# Completing a square for each off-diagonal term: 4 electrons in 4 orbitals of Si₄²⁺ as a rhombus with sides of 2.30 Å and an angle of 78° at atoms 1 and 3

Si₄²⁺, as a rhombus with sides of 2.30 Å and an angle of 78° at atoms 1 and 3. We keep 4 electrons in 4 localized ROHF/6-31G* orbitals of the triplet, and freeze the other 50. Filled in the mean field: 1 = σ(Si2–Si1–Si4). Half filled: 2 = σ′(Si2–Si1–Si4), 3 = σ(Si2–Si3–Si4). Empty: 4 = p(Si1). Only the repulsion integrals that round to at least 30 millihartree in size are kept, and the mean field of the others is included in h.

H = Σ h_pq E_pq + ½ Σ (pq|rs) (E_pq E_rs − δ_qr E_ps), where E_pq = a†_p↑ a_q↑ + a†_p↓ a_q↓. It is defined by these rounded integrals, in units of 10 millihartree, with h_pq = h_qp and (pq|rs) = (qp|rs) = (rs|pq). Any others are zero.
h11 = −187, h22 = −149, h33 = −128, h44 = −137, h12 = −1, h23 = −3
(11|11) = 40, (11|22) = 32, (11|33) = 19, (11|44) = 33, (22|22) = 31, (22|33) = 18, (22|44) = 28, (33|33) = 31, (33|44) = 17, (44|44) = 32
(12|12) = 7, (14|14) = 5
(22|12) = −3, (33|12) = 3, (44|12) = −3

Proved bounds are rounded outwards, the gaps between them come from the printed numbers, and a number after “at most” is rounded up. Means, estimates and other approximate numbers below are rounded one at a time, so a list of them can miss its exact total in the last digit, and one that shows as zero may just be small. The bounds and gains that are used to compare choices come from unrounded coefficients, so a proof with rounded ones can differ from them. Choices that are combined are tuned again together, so their gains do not simply add.

The aim is to bound the lowest energy E with two up and two down electrons from below, by using the Cauchy–Schwarz inequality to trade every term that moves electrons for terms that only count them.

## A trial state

H is small enough to diagonalize numerically, so we use the ground state and its energy to choose a short trial state, allowing up to nine configurations and 30 determinants in all. For an upper bound, mix these configurations, where |2↑↓0⟩ means a†_1↑ a†_1↓ a†_2↑ a†_3↓ acting on the vacuum, and so on:
φ1 = |2↑↓0⟩ − |2↓↑0⟩
φ2 = |2200⟩
φ3 = |2020⟩
φ4 = |0↑↓2⟩ − |0↓↑2⟩
φ5 = |↑↓20⟩ − |↓↑20⟩
φ6 = |0220⟩
φ7 = |0202⟩
φ8 = |↑2↓0⟩ − |↓2↑0⟩
The determinant |2↑↓0⟩ has the energy −2·187 − 149 − 128 + 40 + 2·32 + 2·19 + 18 − 7 = −498. By the Slater–Condon rules, the lower triangle of ⟨φi|H + 498|φj⟩ is
φ1: 0
φ2: −6, 11
φ3: −6, 0, 15
φ4: 10, 0, 0, 174
φ5: 0, 0, 10, 0, 100
φ6: 0, 0, 7, 0, 4, 78
φ7: 0, 5, 0, −6, 0, 0, 101
φ8: 2, 0, 0, 0, 6, 0, 0, 56
Take ψ = 100 φ1 + 45 φ2 + 37 φ3 − 6 φ4 − 3 φ5 − 3 φ6 − 2 φ7 − 3 φ8. Then ⟨ψ|H + 498|ψ⟩ = −64654 and ⟨ψ|ψ⟩ = 23515, so E ≤ −498 − 64654/23515 ≤ −500.74.

## The terms to pay for

Write a1 = a_1↑ and b1 = a_1↓, x1 = a1†a1 and y1 = b1†b1 for their occupations, x1′ = 1 − x1, and so on. Let D be the part of H that is diagonal in these occupations. The ground state can be taken even or odd under reversing all spins. Then a term and its mirror image have the same mean, so we add their coefficients, and we average over each determinant and its mirror image. Measured from −498, D has the values
|2↑↓0⟩ 0, |2200⟩ 11, |2020⟩ 15, |20↑↓⟩ 15, |2↑0↓⟩ 24, |↑2↓0⟩ 28, |↑↑↓↓⟩ 37, |↑↓↓↑⟩ 39, |↑↓20⟩ 43, |↑↓↑↓⟩ 44, |2002⟩ 44, |↑20↓⟩ 53, |↑02↓⟩ 54, |↑0↓2⟩ 55, |↑↓02⟩ 69, |02↑↓⟩ 75, |0220⟩ 78, |0↑2↓⟩ 85, |0↑↓2⟩ 87, |0022⟩ 99, |0202⟩ 101

The amplitude of a single hop can depend on the other occupations. Wherever the hop can act, we can rewrite it by using x + x′ = 1 and the fixed numbers of electrons: the x add up to 2 and the y add up to 2. We choose the form whose pieces will be cheapest, which usually means factors that are rarely 1 in ψ:
a2†a1: −2 − 6 y2 + 6 x3 + 6 y3 − 6 x4 − 6 y4 becomes 6 y2′ − 12 x3′ − 2 y3′ + 4 y3 − 6 y4
a3†a2: −6 becomes −6 y2′ − 6 y2

The rest of H is then Σ t (X + X†), with these terms.

| term | X | t | 2t ⟨X⟩ in ψ |
| --- | --- | --- | --- |
| 1 | a1†b2†b1a2 | 7 | 0.01 |
| 2 | a1†b4†b1a4 | 5 | 0.00 |
| 3 | a2†b2†b1a1 | 7 | −0.07 |
| 4 | a4†b4†b1a1 | 5 | −0.55 |
| 5 | y2′a2†a1 | 6 | −0.06 |
| 6 | x3′a2†a1 | −12 | 0.00 |
| 7 | y3a2†a1 | 4 | −0.03 |
| 8 | y3′a2†a1 | −2 | −0.05 |
| 9 | y4a2†a1 | −6 | 0.00 |
| 10 | y2a3†a2 | −6 | −2.30 |
| 11 | y2′a3†a2 | −6 | −1.89 |

## Choosing how to factor each term

If X = ±A†B, and α and β are positive with αβ ≥ t², then
α A†A + β B†B + t (X + X†) = (αA ± tB)†(αA ± tB)/α + (β − t²/α) B†B ≥ 0.
So the term can be traded for −α A†A − β B†B, which is diagonal. In a state where these two have the means p and q, the best ratio is α/β = q/p, and the trade costs 2|t| √(pq). We want the factoring with the smallest pq, among those with at most two fermion operators in each factor. To estimate p and q, use ψ, adding 0.001 to the probability of every determinant, without normalizing again, so that none is free.

Term 3, a2†b2†b1a1:
(b2a2)†(b1a1): ⟨x2y2⟩ ≈ 0.0964 and ⟨x1y1⟩ ≈ 1.0039, which costs about 4.36
−(b1†a2)†(b2†a1): ⟨x2y1′⟩ ≈ 0.0115 and ⟨x1y2′⟩ ≈ 0.4925, which costs about 1.05
(a1†a2)†(b2†b1): ⟨x1′x2⟩ ≈ 0.0148 and ⟨y1y2′⟩ ≈ 0.4959, which costs about 1.20
(b1†b2)†(a2†a1): ⟨y1′y2⟩ ≈ 0.0148 and ⟨x1x2′⟩ ≈ 0.4959, which costs about 1.20
−(a1†b2)†(a2†b1): ⟨x1′y2⟩ ≈ 0.0115 and ⟨x2′y1⟩ ≈ 0.4925, which costs about 1.05
(a1†b1†)†(a2†b2†): ⟨x1′y1′⟩ ≈ 0.013 and ⟨x2′y2′⟩ ≈ 0.067, which costs about 0.41
Take (a1†b1†)†(a2†b2†).

Term 4, a4†b4†b1a1:
(b4a4)†(b1a1): ⟨x4y4⟩ ≈ 0.0122 and ⟨x1y1⟩ ≈ 1.0039, which costs about 1.11
−(b1†a4)†(b4†a1): ⟨x4y1′⟩ ≈ 0.0122 and ⟨x1y4′⟩ ≈ 1.0046, which costs about 1.11
(a1†a4)†(b4†b1): ⟨x1′x4⟩ ≈ 0.0152 and ⟨y1y4′⟩ ≈ 1.0076, which costs about 1.24
(b1†b4)†(a4†a1): ⟨y1′y4⟩ ≈ 0.0152 and ⟨x1x4′⟩ ≈ 1.0076, which costs about 1.24
−(a1†b4)†(a4†b1): ⟨x1′y4⟩ ≈ 0.0122 and ⟨x4′y1⟩ ≈ 1.0046, which costs about 1.11
(a1†b1†)†(a4†b4†): ⟨x1′y1′⟩ ≈ 0.0126 and ⟨x4′y4′⟩ ≈ 1.0058, which costs about 1.13
Take (b4a4)†(b1a1).

Term 5, y2′a2†a1:
(b2†a2)†(b2†a1): ⟨x2y2′⟩ ≈ 0.436 and ⟨x1y2′⟩ ≈ 0.492, which costs about 5.56
−(a1†b2†)†(a2†b2†): ⟨x1′y2′⟩ ≈ 0.011 and ⟨x2′y2′⟩ ≈ 0.067, which costs about 0.33
(y2′)†(a2†a1): ⟨y2′⟩ ≈ 0.5034 and ⟨x1x2′⟩ ≈ 0.4959, which costs about 6.00
(a1†a2)†(y2′): ⟨x1′x2⟩ ≈ 0.015 and ⟨y2′⟩ ≈ 0.503, which costs about 1.04
Take −(a1†b2†)†(a2†b2†).

Term 10, y2a3†a2:
(b2a3)†(b2a2): ⟨x3y2⟩ ≈ 0.437 and ⟨x2y2⟩ ≈ 0.096, which costs about 2.46
−(a2†b2)†(a3†b2): ⟨x2′y2⟩ ≈ 0.4362 and ⟨x3′y2⟩ ≈ 0.0957, which costs about 2.45
(y2)†(a3†a2): ⟨y2⟩ ≈ 0.533 and ⟨x2x3′⟩ ≈ 0.525, which costs about 6.35
(a2†a3)†(y2): ⟨x2′x3⟩ ≈ 0.497 and ⟨y2⟩ ≈ 0.533, which costs about 6.18
Take −(a2†b2)†(a3†b2).

Term 11, y2′a3†a2:
(b2†a3)†(b2†a2): ⟨x3y2′⟩ ≈ 0.0676 and ⟨x2y2′⟩ ≈ 0.4362, which costs about 2.06
−(a2†b2†)†(a3†b2†): ⟨x2′y2′⟩ ≈ 0.067 and ⟨x3′y2′⟩ ≈ 0.436, which costs about 2.05
(y2′)†(a3†a2): ⟨y2′⟩ ≈ 0.503 and ⟨x2x3′⟩ ≈ 0.525, which costs about 6.17
(a2†a3)†(y2′): ⟨x2′x3⟩ ≈ 0.497 and ⟨y2′⟩ ≈ 0.503, which costs about 6.00
Take −(a2†b2†)†(a3†b2†).

## Balancing the squares

Factor the other terms by the same rule. The bound will be the lowest value of what is left of D, so no determinant may be lowered too far. Each proof is tuned with a small margin for rounding and a slight preference for small α and β, which can lower its bound a little. With the ratios that suit ψ, |2002⟩ would be left at about −55.4. Shifting the ratios numerically, to make the lowest value as high as possible, gives these.

| term | t | X | α A†A | β B†B | slack in ψ |
| --- | --- | --- | --- | --- | --- |
| 1 | 7 | (a2†b1†)†(a1†b2†) | 7 x2′y1′ | 7 x1′y2′ | 0.03 |
| 2 | 5 | (b4a1)†(b1a4) | 5 x1y4 | 5 x4y1 | 0.00 |
| 3 | 7 | (a1†b1†)†(a2†b2†) | 24.5 x1′y1′ | 2 x2′y2′ | 0.14 |
| 4 | 5 | (b4a4)†(b1a1) | 13.2 x4y4 | 1.9 x1y1 | 1.38 |
| 5 | 6 | −(a1†b2†)†(a2†b2†) | 21.5 x1′y2′ | 1.68 x2′y2′ | 0.08 |
| 6 | −12 | −(a1†a3†)†(a2†a3†) | 31.4 x1′x3′ | 4.59 x2′x3′ | 0.05 |
| 7 | 4 | −(a1†b3)†(a2†b3) | 13 x1′y3 | 1.24 x2′y3 | 0.07 |
| 8 | −2 | −(a1†b3†)†(a2†b3†) | 5.7 x1′y3′ | 0.71 x2′y3′ | 0.26 |
| 9 | −6 | (b4a2)†(b4a1) | 16.5 x2y4 | 2.19 x1y4 | 0.03 |
| 10 | −6 | −(a2†b2)†(a3†b2) | 3.77 x2′y2 | 9.55 x3′y2 | 0.14 |
| 11 | −6 | −(a2†b2†)†(a3†b2†) | 4.57 x2′y2′ | 7.89 x3′y2′ | 1.75 |

What is left of D is
|2↑↓0⟩ −8.085, |2200⟩ −0.45, |2020⟩ 3.61, |20↑↓⟩ −8.46, |2↑0↓⟩ −5.5, |↑2↓0⟩ 20.375, |↑↑↓↓⟩ 13.62, |↑↓↓↑⟩ 0.575, |↑↓20⟩ 16.245, |↑↓↑↓⟩ −8.23, |2002⟩ −4.73, |↑20↓⟩ 10.555, |↑02↓⟩ 14.165, |↑0↓2⟩ −0.36, |↑↓02⟩ −8.1, |02↑↓⟩ 12.425, |0220⟩ 40.5, |0↑2↓⟩ 18.995, |0↑↓2⟩ −7.935, |0022⟩ 3.31, |0202⟩ 0.15
Its lowest value gives E ≥ −498 − 8.46 = −506.46. That is at most 5.72 below the upper bound. The slacks in the table account for 3.93, and determinants that are left above the lowest for 1.77. Rounding accounts for the remaining 0.02.

## Looking for better squares

No ratios can do much better with these squares, because they can't rule out a mixture of determinants with about these probabilities, each including its mirror image, in which the terms lower the energy by as much as the squares allow:
|20↑↓⟩ 0.867, |↑↓↑↓⟩ 0.011, |↑↓02⟩ 0.052, |0↑↓2⟩ 0.070
These are rounded, and any under 0.000001 are left out, so they may not add up to exactly 1.

A new square can help only if it rules that mixture out.
- Another factoring can help only if its pq is smaller for the mixture.
- Putting 1 = a†a + aa† between A† and B, for any spin orbital, gives factors with one more fermion operator, which lower fewer determinants.
- A square of two products lets its term lower the energy, whatever its sign in ψ. If the term doesn't really lower the energy, add a third product that cancels the other two on ψ. Its cross terms change other terms' coefficients.

For each term, we scan all the other factorings, and all the ways to insert 1 just once in its present factoring, to find which cost least for the mixture. We also scan the terms' factors for a third product that cancels well. The candidates are the most promising few of each kind, judged by their costs and by the terms' signs in ψ.

With the best unrounded ratios, the squares so far give about −506.37. Here are the candidates that the scan picks, with costs from the unrounded probabilities, and each with the rise from that when all the ratios are balanced again (computed, not proved).
1. Square a2†b1† + a1†b2† − 0.16 a2†b2† for term 1. That term's full cost for the mixture is 0.93, and it contributes 0.01 in ψ. Rise: 0.87.
2. Factor some of term 2 as (a4†b1†)†(a1†b4†). Its cost for the mixture goes from 4.65 to 0.06. Rise: 3.16.
3. Insert x3 + x3′ in term 2, for −(b4a3a1)†(b1a4a3) + (a3†b4a1)†(a3†b1a4). Its cost for the mixture goes from 4.65 to 1.10. Rise: 1.91.
4. Square a1†b2† − a2†b2† + 2.3 a2†b1† for term 5. That term's full cost for the mixture is 2.88, and it contributes −0.06 in ψ. Rise: 0.70.
5. Insert y4 + y4′ in term 6, for −(a1†a3†b4)†(a2†a3†b4) − (a1†a3†b4†)†(a2†a3†b4†). Its cost for the mixture goes from 4.20 to 2.14. Rise: 0.72.
6. Factor some of term 11 as (b2†a3)†(b2†a2). Its cost for the mixture goes from 7.90 to 2.04. Rise: 3.29.
7. Insert x2 + x2′ in term 11, for −(x2′b2†)†(a3†b2†a2). Its cost for the mixture goes from 7.90 to 2.88. Rise: 2.14.
We add them in turn, largest rise first, and keep up to four that each gain more than 0.03 plus 6% of the gap to the upper bound, both alone and on top of those already kept. If together they close less than 15% of that gap, we keep none.
Take candidates 2 and 6, for a bound of about −502.07.

What can't be ruled out now is a mixture of determinants with about these probabilities, each including its mirror image, in which the terms lower the energy by as much as the squares allow:
|2↑↓0⟩ 0.802, |2200⟩ 0.069, |2020⟩ 0.086, |↑↓↓↑⟩ 0.00095, |↑0↓2⟩ 0.021, |↑↓02⟩ 0.010, |0022⟩ 0.011
These are rounded, and any under 0.000001 are left out, so they may not add up to exactly 1.

With the best unrounded ratios, the squares so far give about −502.07. Here are the candidates that the scan picks, with costs from the unrounded probabilities, and each with the rise from that when all the ratios are balanced again (computed, not proved).
1. Square a2†b1† + a1†b2† − 0.16 a2†b2† for term 1. That term's full cost for the mixture is 0.38, and it contributes 0.01 in ψ. Rise: 0.21.
2. Factor some of term 3 as −(b1†a2)†(b2†a1). Its cost for the mixture goes from 0.51 to 0.00. Rise: 0.01.
3. Insert x2 + x2′ in term 3, for (a1†b1†a2)†(x2′b2†). Its cost for the mixture goes from 0.51 to 0.00. Rise: 0.12.
4. Factor some of term 4 as (a1†b1†)†(a4†b4†). Its cost for the mixture goes from 2.01 to 1.05. Rise: 0.19.
5. Insert x1 + x1′ in term 4, for −(a1†b4a4)†(x1b1). Its cost for the mixture goes from 2.01 to 1.60. Rise: 0.18.
6. Insert x2 + x2′ in term 5, for −(a1†b2†a2)†(x2′b2†). Its cost for the mixture goes from 0.68 to 0.30. Rise: 0.11.
7. Square a1†b2† − a2†b2† + 2.3 a2†b1† for term 5. That term's full cost for the mixture is 0.68, and it contributes −0.06 in ψ. Rise: 0.31.
Take candidates 4 and 7, for a bound of about −501.61. The other large rises overlap with these.

We allow only two rounds, so we stop here.

## The improved proof

With |A|² = A†A, subtract
1.8|a1†b2† − a2†b2† + 2.3 a2†b1†|², which takes 1.8 x1′y2′ + 1.8 x2′y2′ + 9.522 x2′y1′ from D
That leaves t = 2.86 for term 1 and t = 0.06 for term 5.

| term | t | X | α A†A | β B†B | slack in ψ |
| --- | --- | --- | --- | --- | --- |
| 1 | 2.86 | (a2†b1†)†(a1†b2†) | 2.86 x2′y1′ | 2.86 x1′y2′ | 0.01 |
| 2 | 5 | (a4†b1†)†(a1†b4†) | 5 x4′y1′ | 5 x1′y4′ | 0.01 |
| 3 | 7 | (a1†b1†)†(a2†b2†) | 17.5 x1′y1′ | 2.8 x2′y2′ | 0.16 |
| 4 | 1.7 | (b4a4)†(b1a1) | 12 x4y4 | 0.25 x1y1 | 0.10 |
| 4 | 3.3 | (a1†b1†)†(a4†b4†) | 23 x1′y1′ | 0.48 x4′y4′ | 0.20 |
| 5 | 0.06 | −(a1†b2†)†(a2†b2†) | 0.21 x1′y2′ | 0.02 x2′y2′ | 0.00 |
| 6 | −12 | −(a1†a3†)†(a2†a3†) | 15.5 x1′x3′ | 9.3 x2′x3′ | 0.03 |
| 7 | 4 | −(a1†b3)†(a2†b3) | 13.3 x1′y3 | 1.21 x2′y3 | 0.07 |
| 8 | −2 | −(a1†b3†)†(a2†b3†) | 13 x1′y3′ | 0.31 x2′y3′ | 0.11 |
| 9 | −6 | (b4a2)†(b4a1) | 7.76 x2y4 | 4.64 x1y4 | 0.01 |
| 10 | −6 | −(a2†b2)†(a3†b2) | 2.59 x2′y2 | 13.9 x3′y2 | 0.01 |
| 11 | −6 | (b2†a3)†(b2†a2) | 12 x3y2′ | 3 x2y2′ | 0.10 |

What is left of D is
|2↑↓0⟩ −3.68, |2200⟩ −3.63, |2020⟩ −3.56, |20↑↓⟩ −3.6, |2↑0↓⟩ 3, |↑2↓0⟩ 9.07, |↑↑↓↓⟩ 16.35, |↑↓↓↑⟩ −1.006, |↑↓20⟩ 12.844, |↑↓↑↓⟩ 10.704, |2002⟩ 12.88, |↑20↓⟩ 13.65, |↑02↓⟩ 13.574, |↑0↓2⟩ 9.524, |↑↓02⟩ 13.374, |02↑↓⟩ −2.23, |0220⟩ 13.72, |0↑2↓⟩ 4.294, |0↑↓2⟩ −1.856, |0022⟩ −1.882, |0202⟩ −1.66
Its lowest value gives E ≥ −498 − 3.68 = −501.68. That is at most 0.94 below the upper bound. The slacks in the table account for 0.81, the squares of three products for 0.07, and determinants that are left above the lowest for 0.05. Rounding accounts for the remaining 0.01.

## Result

So −501.68 ≤ E ≤ −500.74 is proved for this Hamiltonian. The window is 0.94 wide (about 9.4 millihartree), against the 2.74 by which the upper bound lies below the lowest determinant. Diagonalizing in floating point gives E ≈ −500.77, which isn't part of the proof.

# The same method for 4 electrons in 4 orbitals of Si₄²⁺ as a rhombus with sides of 2.30 Å and an angle of 85° at atoms 1 and 3

Si₄²⁺, as a rhombus with sides of 2.30 Å and an angle of 85° at atoms 1 and 3. We keep 4 electrons in 4 localized ROHF/6-31G* orbitals of the triplet, and freeze the other 50. Filled in the mean field: 1 = σ(Si2–Si1–Si4). Half filled: 2 = sp(Si1), 3 = sp(Si3). Empty: 4 = π*(Si1–Si2). Only the repulsion integrals that round to at least 30 millihartree in size are kept, and the mean field of the others is included in h.

H = Σ h_pq E_pq + ½ Σ (pq|rs) (E_pq E_rs − δ_qr E_ps), where E_pq = a†_p↑ a_q↑ + a†_p↓ a_q↓. It is defined by these rounded integrals, in units of 10 millihartree, with h_pq = h_qp and (pq|rs) = (qp|rs) = (rs|pq). Any others are zero.
h11 = −193, h22 = −152, h33 = −127, h44 = −136, h12 = −3, h13 = 1, h23 = −4
(11|11) = 41, (11|22) = 33, (11|33) = 18, (11|44) = 32, (22|22) = 39, (22|33) = 15, (22|44) = 30, (33|33) = 39, (33|44) = 16, (44|44) = 31
(12|12) = 6, (14|14) = 4, (24|24) = 3
(22|12) = 5, (33|12) = −3

The aim is to bound the lowest energy E with two up and two down electrons from below, by using the Cauchy–Schwarz inequality to trade every term that moves electrons for terms that only count them.

## A trial state

H is small enough to diagonalize numerically, so we use the ground state and its energy to choose a short trial state, allowing up to nine configurations and 30 determinants in all. For an upper bound, mix these configurations, where |2↑↓0⟩ means a†_1↑ a†_1↓ a†_2↑ a†_3↓ acting on the vacuum, and so on:
φ1 = |2↑↓0⟩ − |2↓↑0⟩
φ2 = |2200⟩
φ3 = |2020⟩
φ4 = |↑↓20⟩ − |↓↑20⟩
φ5 = |0↑↓2⟩ − |0↓↑2⟩
φ6 = |↑2↓0⟩ − |↓2↑0⟩
The determinant |2↑↓0⟩ has the energy −2·193 − 152 − 127 + 41 + 2·33 + 2·18 + 15 − 6 = −513. By the Slater–Condon rules, the lower triangle of ⟨φi|H + 513|φj⟩ is
φ1: 0
φ2: −8, 23
φ3: −8, 0, 25
φ4: −2, 0, −18, 116
φ5: 8, 0, 0, 0, 194
φ6: 2, 2, 0, 8, 0, 72
Take ψ = 50 φ1 + 16 φ2 + 17 φ3 + 3 φ4 − 2 φ5 − 2 φ6. Then ⟨ψ|H + 513|ψ⟩ = −15839 and ⟨ψ|ψ⟩ = 5579, so E ≤ −513 − 15839/5579 ≤ −515.83.

## The terms to pay for

The ground state can be taken even or odd under reversing all spins. Then a term and its mirror image have the same mean, so we add their coefficients, and we average over each determinant and its mirror image. Measured from −513, D has the values
|2↑↓0⟩ 0, |20↑↓⟩ 17, |2200⟩ 23, |2020⟩ 25, |2↑0↓⟩ 30, |↑2↓0⟩ 36, |↑↑↓↓⟩ 43, |↑↓↓↑⟩ 45, |↑↓↑↓⟩ 46, |2002⟩ 47, |↑↓20⟩ 52, |↑0↓2⟩ 62, |↑20↓⟩ 68, |↑02↓⟩ 69, |↑↓02⟩ 77, |02↑↓⟩ 88, |0220⟩ 93, |0↑↓2⟩ 97, |0↑2↓⟩ 102, |0202⟩ 121, |0022⟩ 121

The amplitude of a single hop can depend on the other occupations. Wherever the hop can act, we can rewrite it by using x + x′ = 1 and the fixed numbers of electrons: the x add up to 2 and the y add up to 2. We choose the form whose pieces will be cheapest, which usually means factors that are rarely 1 in ψ:
a2†a1: −6 + 10 y2 − 6 x3 − 6 y3 becomes −10 y2′ + 4 x3′ − 2 x3 − 6 y3
a3†a1: 2 becomes 2 x2′ + 2 x2
a3†a2: −8 becomes −8 y2′ − 8 y2

The rest of H is then Σ t (X + X†), with these terms.

| term | X | t | 2t ⟨X⟩ in ψ |
| --- | --- | --- | --- |
| 1 | a1†b2†b1a2 | 6 | 0.02 |
| 2 | a1†b4†b1a4 | 4 | 0.00 |
| 3 | a2†b2†b1a1 | 6 | 0.00 |
| 4 | a2†b4†b2a4 | 3 | 0.00 |
| 5 | a4†b4†b1a1 | 4 | −0.29 |
| 6 | a4†b4†b2a2 | 3 | 0.00 |
| 7 | y2′a2†a1 | −10 | −0.18 |
| 8 | x3a2†a1 | −2 | −0.11 |
| 9 | x3′a2†a1 | 4 | 0.00 |
| 10 | y3a2†a1 | −6 | −0.11 |
| 11 | x2a3†a1 | 2 | −0.13 |
| 12 | x2′a3†a1 | 2 | 0.00 |
| 13 | y2a3†a2 | −8 | −2.31 |
| 14 | y2′a3†a2 | −8 | −2.44 |

## Choosing how to factor each term

Term 5, a4†b4†b1a1:
(b4a4)†(b1a1): ⟨x4y4⟩ ≈ 0.0104 and ⟨x1y1⟩ ≈ 1.0029, which costs about 0.82
−(b1†a4)†(b4†a1): ⟨x4y1′⟩ ≈ 0.0104 and ⟨x1y4′⟩ ≈ 1.0052, which costs about 0.82
(a1†a4)†(b4†b1): ⟨x1′x4⟩ ≈ 0.0134 and ⟨y1y4′⟩ ≈ 1.0082, which costs about 0.93
(b1†b4)†(a4†a1): ⟨y1′y4⟩ ≈ 0.0134 and ⟨x1x4′⟩ ≈ 1.0082, which costs about 0.93
−(a1†b4)†(a4†b1): ⟨x1′y4⟩ ≈ 0.0104 and ⟨x4′y1⟩ ≈ 1.0052, which costs about 0.82
(a1†b1†)†(a4†b4†): ⟨x1′y1′⟩ ≈ 0.0104 and ⟨x4′y4′⟩ ≈ 1.0076, which costs about 0.82
Take (b4a4)†(b1a1).

Term 7, y2′a2†a1:
(b2†a2)†(b2†a1): ⟨x2y2′⟩ ≈ 0.459 and ⟨x1y2′⟩ ≈ 0.509, which costs about 9.67
−(a1†b2†)†(a2†b2†): ⟨x1′y2′⟩ ≈ 0.011 and ⟨x2′y2′⟩ ≈ 0.061, which costs about 0.52
(y2′)†(a2†a1): ⟨y2′⟩ ≈ 0.520 and ⟨x1x2′⟩ ≈ 0.514, which costs about 10.34
(a1†a2)†(y2′): ⟨x1′x2⟩ ≈ 0.015 and ⟨y2′⟩ ≈ 0.520, which costs about 1.77
Take −(a1†b2†)†(a2†b2†).

Term 10, y3a2†a1:
(b3a2)†(b3a1): ⟨x2y3⟩ ≈ 0.460 and ⟨x1y3⟩ ≈ 0.511, which costs about 5.82
−(a1†b3)†(a2†b3): ⟨x1′y3⟩ ≈ 0.0113 and ⟨x2′y3⟩ ≈ 0.0624, which costs about 0.32
(y3)†(a2†a1): ⟨y3⟩ ≈ 0.523 and ⟨x1x2′⟩ ≈ 0.514, which costs about 6.22
(a1†a2)†(y3): ⟨x1′x2⟩ ≈ 0.015 and ⟨y3⟩ ≈ 0.523, which costs about 1.06
Take −(a1†b3)†(a2†b3).

Term 13, y2a3†a2:
(b2a3)†(b2a2): ⟨x3y2⟩ ≈ 0.4602 and ⟨x2y2⟩ ≈ 0.0563, which costs about 2.58
−(a2†b2)†(a3†b2): ⟨x2′y2⟩ ≈ 0.4594 and ⟨x3′y2⟩ ≈ 0.0556, which costs about 2.56
(y2)†(a3†a2): ⟨y2⟩ ≈ 0.5158 and ⟨x2x3′⟩ ≈ 0.5074, which costs about 8.19
(a2†a3)†(y2): ⟨x2′x3⟩ ≈ 0.514 and ⟨y2⟩ ≈ 0.516, which costs about 8.24
Take −(a2†b2)†(a3†b2).

Term 14, y2′a3†a2:
(b2†a3)†(b2†a2): ⟨x3y2′⟩ ≈ 0.0624 and ⟨x2y2′⟩ ≈ 0.4594, which costs about 2.71
−(a2†b2†)†(a3†b2†): ⟨x2′y2′⟩ ≈ 0.061 and ⟨x3′y2′⟩ ≈ 0.458, which costs about 2.67
(y2′)†(a3†a2): ⟨y2′⟩ ≈ 0.520 and ⟨x2x3′⟩ ≈ 0.507, which costs about 8.22
(a2†a3)†(y2′): ⟨x2′x3⟩ ≈ 0.5142 and ⟨y2′⟩ ≈ 0.5202, which costs about 8.28
Take −(a2†b2†)†(a3†b2†).

## Balancing the squares

Factor the other terms by the same rule. With the ratios that suit ψ, |2002⟩ would be left at about −45.6. Shifting the ratios numerically, to make the lowest value as high as possible, gives these.

| term | t | X | α A†A | β B†B | slack in ψ |
| --- | --- | --- | --- | --- | --- |
| 1 | 6 | (a2†b1†)†(a1†b2†) | 6 x2′y1′ | 6 x1′y2′ | 0.05 |
| 2 | 4 | (b4a1)†(b1a4) | 4 x1y4 | 4 x4y1 | 0.00 |
| 3 | 6 | (a1†b1†)†(a2†b2†) | 25.2 x1′y1′ | 1.43 x2′y2′ | 0.11 |
| 4 | 3 | (b4a2)†(b2a4) | 3 x2y4 | 3 x4y2 | 0.00 |
| 5 | 4 | (b4a4)†(b1a1) | 19.5 x4y4 | 0.83 x1y1 | 0.57 |
| 6 | 3 | (b4a4)†(b2a2) | 2.12 x4y4 | 4.26 x2y2 | 0.20 |
| 7 | −10 | −(a1†b2†)†(a2†b2†) | 30.9 x1′y2′ | 3.24 x2′y2′ | 0.06 |
| 8 | −2 | (a3a2)†(a3a1) | 13 x2x3 | 0.31 x1x3 | 0.08 |
| 9 | 4 | −(a1†a3†)†(a2†a3†) | 25 x1′x3′ | 0.64 x2′x3′ | 0.02 |
| 10 | −6 | −(a1†b3)†(a2†b3) | 17 x1′y3 | 2.12 x2′y3 | 0.04 |
| 11 | 2 | −(a3a2)†(a2a1) | 10 x2x3 | 0.4 x1x2 | 0.09 |
| 12 | 2 | (a1†a2†)†(a2†a3†) | 5.2 x1′x2′ | 0.77 x2′x3′ | 0.00 |
| 13 | −8 | −(a2†b2)†(a3†b2) | 2.68 x2′y2 | 23.9 x3′y2 | 0.01 |
| 14 | −8 | −(a2†b2†)†(a3†b2†) | 8.08 x2′y2′ | 7.93 x3′y2′ | 1.54 |

What is left of D is
|2↑↓0⟩ −6.49, |20↑↓⟩ −6.465, |2200⟩ −6.39, |2020⟩ 8.99, |2↑0↓⟩ 4.01, |↑2↓0⟩ 8.09, |↑↑↓↓⟩ 27.895, |↑↓↓↑⟩ −6.005, |↑↓↑↓⟩ −5.91, |2002⟩ −5.54, |↑↓20⟩ 7.995, |↑0↓2⟩ −6.15, |↑20↓⟩ 20.14, |↑02↓⟩ 17.425, |↑↓02⟩ −3.53, |02↑↓⟩ 11.09, |0220⟩ 23.54, |0↑↓2⟩ −3.175, |0↑2↓⟩ 18.85, |0202⟩ 15.02, |0022⟩ −5.79
Its lowest value gives E ≥ −513 − 6.49 = −519.49. That is at most 3.66 below the upper bound. The slacks in the table account for 2.77, and determinants that are left above the lowest for 0.88. Rounding accounts for the remaining 0.01.

## Looking for better squares

No ratios can do much better with these squares, because they can't rule out a mixture of determinants with about these probabilities, each including its mirror image, in which the terms lower the energy by as much as the squares allow:
|2↑↓0⟩ 0.498, |20↑↓⟩ 0.414, |2200⟩ 0.019, |↑↓↓↑⟩ 0.020, |↑↓↑↓⟩ 0.011, |↑0↓2⟩ 0.013, |0022⟩ 0.025
These are rounded, and any under 0.000001 are left out, so they may not add up to exactly 1.

With the best unrounded ratios, the squares so far give about −519.42. Here are the candidates that the scan picks, with costs from the unrounded probabilities, and each with the rise from that when all the ratios are balanced again (computed, not proved).
1. Square a2†b1† + a1†b2† + 0.35 a2†b2† for term 1. That term's full cost for the mixture is 0.57, and it contributes 0.02 in ψ. Rise: 0.67.
2. Factor some of term 2 as (a4†b1†)†(a1†b4†). Its cost for the mixture goes from 1.75 to 0.04. Rise: 1.22.
3. Insert x1 + x1′ in term 2, for −(x1b4)†(a1†b1a4). Its cost for the mixture goes from 1.75 to 0.41. Rise: 0.90.
4. Insert x2 + x2′ in term 3, for (a1†b1†a2)†(x2′b2†). Its cost for the mixture goes from 1.28 to 0.00. Rise: 0.33.
5. Square a1†b1† + a2†b2† + 0.04 a4†b4† for term 3. That term's full cost for the mixture is 1.28, and it contributes 0.00 in ψ. Rise: 0.00.
6. Square b4a4 + b2a2 + 0.04 b1a1 for term 6. That term's full cost for the mixture is 0.16, and it contributes 0.00 in ψ. Rise: 0.05.
7. Factor some of term 14 as (b2†a3)†(b2†a2). Its cost for the mixture goes from 7.36 to 4.10. Rise: 1.78.
8. Insert x3 + x3′ in term 14, for −(a2†b2†a3)†(x3′b2†). Its cost for the mixture goes from 7.36 to 5.34. Rise: 1.75.
Take candidates 1, 2 and 7, for a bound of about −516.87. The other large rises overlap with these.

What can't be ruled out now is a mixture of determinants with about these probabilities, each including its mirror image, in which the terms lower the energy by as much as the squares allow:
|2↑↓0⟩ 0.861, |20↑↓⟩ 0.022, |2200⟩ 0.034, |2020⟩ 0.034, |↑↓↓↑⟩ 0.032, |↑0↓2⟩ 0.010, |↑↓02⟩ 0.00078, |0022⟩ 0.0069
These are rounded, and any under 0.000001 are left out, so they may not add up to exactly 1.

With the best unrounded ratios, the squares so far give about −516.87. Here are the candidates that the scan picks, with costs from the unrounded probabilities, and each with the rise from that when all the ratios are balanced again (computed, not proved).
1. Square a1†b1† + a2†b2† + 0.04 a4†b4† for term 3. That term's full cost for the mixture is 0.27, and it contributes 0.00 in ψ. Rise: 0.00.
2. Factor some of term 5 as (a1†b1†)†(a4†b4†). Its cost for the mixture goes from 1.04 to 0.64. Rise: 0.05.
3. Square b4a4 + b2a2 + 0.04 b1a1 for term 6. That term's full cost for the mixture is 0.15, and it contributes 0.00 in ψ. Rise: 0.02.
4. Insert y4 + y4′ in term 11, for −(b4a3a2)†(b4a2a1) − (b4†a3a2)†(b4†a2a1). Its cost for the mixture goes from 0.34 to 0.00. Rise: 0.19.
5. Factor some of term 13 as (b2a3)†(b2a2). Its cost for the mixture goes from 2.40 to 1.94. Rise: 0.15.
6. Insert x2 + x2′ in term 13, for −(x2′b2)†(a3†b2a2). Its cost for the mixture goes from 2.40 to 1.98. Rise: 0.20.
7. Insert y4 + y4′ in term 14, for (b2†b4a3)†(b2†b4a2) + (b2†b4†a3)†(b2†b4†a2). Its cost for the mixture goes from 2.87 to 2.33. Rise: 0.20.
Take candidates 6 and 7, for a bound of about −516.55.

We allow only two rounds, so we stop here.

## The improved proof

With |A|² = A†A, subtract
6|a2†b1† + a1†b2† + 0.35 a2†b2†|², which takes 6 x2′y1′ + 6 x1′y2′ + 0.735 x2′y2′ from D
That leaves t = 0 for term 1 and t = −5.8 for term 7.

| term | t | X | α A†A | β B†B | slack in ψ |
| --- | --- | --- | --- | --- | --- |
| 2 | 1 | (b4a1)†(b1a4) | x1y4 | x4y1 | 0.00 |
| 2 | 3 | (a4†b1†)†(a1†b4†) | 3 x4′y1′ | 3 x1′y4′ | 0.01 |
| 3 | 6 | (a1†b1†)†(a2†b2†) | 25.2 x1′y1′ | 1.43 x2′y2′ | 0.11 |
| 4 | 3 | (b4a2)†(b2a4) | 3 x2y4 | 3 x4y2 | 0.00 |
| 5 | 4 | (b4a4)†(b1a1) | 33 x4y4 | 0.49 x1y1 | 0.25 |
| 6 | 3 | (b4a4)†(b2a2) | 5.65 x4y4 | 1.6 x2y2 | 0.08 |
| 7 | −5.8 | −(a1†b2†)†(a2†b2†) | 13.7 x1′y2′ | 2.46 x2′y2′ | 0.05 |
| 8 | −2 | (a3a2)†(a3a1) | 16 x2x3 | 0.25 x1x3 | 0.05 |
| 9 | 4 | −(a1†a3†)†(a2†a3†) | 7.56 x1′x3′ | 2.12 x2′x3′ | 0.01 |
| 10 | −6 | −(a1†b3)†(a2†b3) | 16.5 x1′y3 | 2.19 x2′y3 | 0.05 |
| 11 | 2 | −(a3a2)†(a2a1) | 16 x2x3 | 0.25 x1x2 | 0.03 |
| 12 | 2 | (a1†a2†)†(a2†a3†) | 2.36 x1′x2′ | 1.7 x2′x3′ | 0.00 |
| 13 | −8 | −(x2′b2)†(a3†b2a2) | 2.66 x2′y2 | 24.1 x2x3′y2 | 0.01 |
| 14 | −8 | (b2†b4a3)†(b2†b4a2) | 6.34 x3y2′y4 | 10.1 x2y2′y4 | 0.01 |
| 14 | −8 | (b2†b4†a3)†(b2†b4†a2) | 20.9 x3y2′y4′ | 3.07 x2y2′y4′ | 0.06 |

What is left of D is
|2↑↓0⟩ −3.605, |20↑↓⟩ 4.585, |2200⟩ −3.44, |2020⟩ −3.455, |2↑0↓⟩ 17.095, |↑2↓0⟩ 3.225, |↑↑↓↓⟩ 28.315, |↑↓↓↑⟩ 0.595, |↑↓↑↓⟩ 14.13, |2002⟩ −2.585, |↑↓20⟩ −2.635, |↑0↓2⟩ −2.48, |↑20↓⟩ 31.395, |↑02↓⟩ 22.16, |↑↓02⟩ 9.43, |02↑↓⟩ 15.12, |0220⟩ 11.7, |0↑↓2⟩ −2.29, |0↑2↓⟩ 13.625, |0202⟩ 17.89, |0022⟩ −0.565
Its lowest value gives E ≥ −513 − 3.605 = −516.605. That is at most 0.78 below the upper bound. The slacks in the table account for 0.72, the squares of three products for 0.01, and determinants that are left above the lowest for 0.03. Rounding accounts for the remaining 0.02.

## Result

So, rounding outwards, −516.61 ≤ E ≤ −515.83 is proved for this Hamiltonian. The window is 0.78 wide (about 7.8 millihartree), against the 2.83 by which the upper bound lies below the lowest determinant. Diagonalizing in floating point gives E ≈ −515.88, which isn't part of the proof.